The one-dimensional soft-Coulomb model of [He–H–H–H]³⁺

Two electrons on a continuous line repel by w(r) = 1/√(r² + 1), in atomic units. Fixed nuclei of charges 2, 1, 1 and 1 at x = −4.25, −0.25, 2.25 and 4.25 attract each with v(x) = −2/√((x + 4.25)² + 1) − 1/√((x + 0.25)² + 1) − 1/√((x − 2.25)² + 1) − 1/√((x − 4.25)² + 1). E is the lowest triplet, and E′ the second triplet. Nuclear repulsion is not included.

Bounds, including those on v, orbital energies and Onsager's cost, are rounded outwards (lower ones down, upper ones up). Gaps come from the printed numbers.

Cutting the line at ±11 with Neumann conditions can only lower E, and v ≥ −0.527 outside. With one or two electrons out there, their repulsion dropped and the rest bounded as below, the energy is at least −2.027 − 0.527 = −2.554 or −2 × 0.527 = −1.054. So a lower bound for |x| < 11 holds on the whole line, up to −2.554.

At the nuclei, v(−4.25) = −2 − 1/√17 − 1/√43.25 − 1/√73.25 = −2.511, v(−0.25) = −2/√17 − 1 − 1/√7.25 − 1/√21.25 = −2.073, v(2.25) = −2/√43.25 − 1/√7.25 − 1 − 1/√5 = −2.123 and v(4.25) = −2/√73.25 − 1/√21.25 − 1/√5 − 1 = −1.898. Inside the cuts, orbitals 1 to 5 have energies of at least −2.027, −1.925, −1.695, −1.413, −1.211. Dropping w gives E ≥ −2.027 − 1.925 = −3.952.

Onsager: w is positive definite, so the two electrons with countercharges 0.7, 0.4, 0.5 and 0.2 at −4.25, −0.25, 2.25 and 4.25 have energy ≥ 0, self-terms included. In place of their repulsion, v becomes −1.3/√((x + 4.25)² + 1) − 0.6/√((x + 0.25)² + 1) − 0.5/√((x − 2.25)² + 1) − 0.8/√((x − 4.25)² + 1), at a cost of ½(2 + 0.7² + 0.4² + 0.5² + 0.2²)w(0) + 0.1w(2) + 0.2w(2.5) + 0.28w(4) + 0.08w(4.5) + 0.35w(6.5) + 0.14w(8.5) ≤ 1.744. The new levels inside the cuts give E ≥ −1.252 − 1.172 − 1.744 = −4.168, worse than dropping w.

A preliminary trial state gives E ≤ −3.76. Bazley's inequality w ≥ P[P(w + c)⁻¹P]⁻¹P − c holds for any projection P and shift c > 0. If P keeps the orbital products with energy under the cutoff −3.76 + c, all others stay at or above −3.76, and a finite matrix gives the bound. For the orbitals (1,2) alone, ⟨w⟩ ≈ 0.230 − 0.034 ≈ 0.196 would become 1/5.077 − 0.02 ≈ 0.177 at c = 0.02. The cutoff −3.74 keeps one triplet and gives −3.774. The final trial state's main configurations in the first eight orbitals have these uncertified weights.
orbitals | energy | in that matrix's lowest state | in the final trial state
(1,2) | −2.027 − 1.925 = −3.952 | 1.0000 | 0.9594
(1,3) | −2.027 − 1.695 = −3.722 | left out | 0.0328
(2,3) | −1.925 − 1.695 = −3.620 | left out | 0.0062
(2,4) | −1.925 − 1.413 = −3.338 | left out | 0.0011
(2,5) | −1.925 − 1.211 = −3.136 | left out | 0.0002
all others | – | under 0.0005 | 0.0003

Rayleigh–Ritz with walls at ±11 gives upper bounds, and gaps are relative to w's effect, 0.183.
c | cutoff | Neumann states | lower | upper | gap | time
0.02 | −3.74 | 1 | −3.774 | −3.754 | 11% | 20 ms
0.3 | −3.46 | 3 | −3.7693 | −3.7675 | 0.98% | 20 ms
0.7 | −3.06 | 8 | −3.768874 | −3.768776 | 0.054% | 20 ms
1.5 | −2.26 | 25 | −3.768850 | −3.768833 | 0.0093% | 20 ms
So −3.768850 ≤ E ≤ −3.768833. The trial state has ⟨w⟩ ≈ 0.171 and largest natural occupations 1.000, 1.000, under 0.001, under 0.001, with 0.97, 0.22, 0.60 and 0.21 electrons nearest to x = −4.25, −0.25, 2.25 and 4.25.

The same method encloses the other state.
state | bound without w (inside the cuts) | main orbitals and weight | lower | upper | minus E
second triplet | −3.722 | (1,3), 90% | −3.495360 | −3.495347 | [0.273473, 0.273503]

Moving the four nuclei gives:
spacings | nuclear repulsion | that plus E | E′ − E
3, 1.5, 1 | 3.0573 | [−1.36672, −1.36671] | [0.45618, 0.45621]
3.5, 2, 1.5 | 2.4667 | [−1.59017, −1.59016] | [0.37118, 0.37120]
4, 2.5, 2 | 2.0584028 | [−1.710448, −1.710430] | [0.273473, 0.273503]
4.5, 3, 2.5 | 1.7637 | [−1.77788, −1.77787] | [0.20502, 0.20504]
5.5, 4, 3.5 | 1.3700 | [−1.84346, −1.84345] | [0.12481, 0.12484]
The total falls at each step outwards.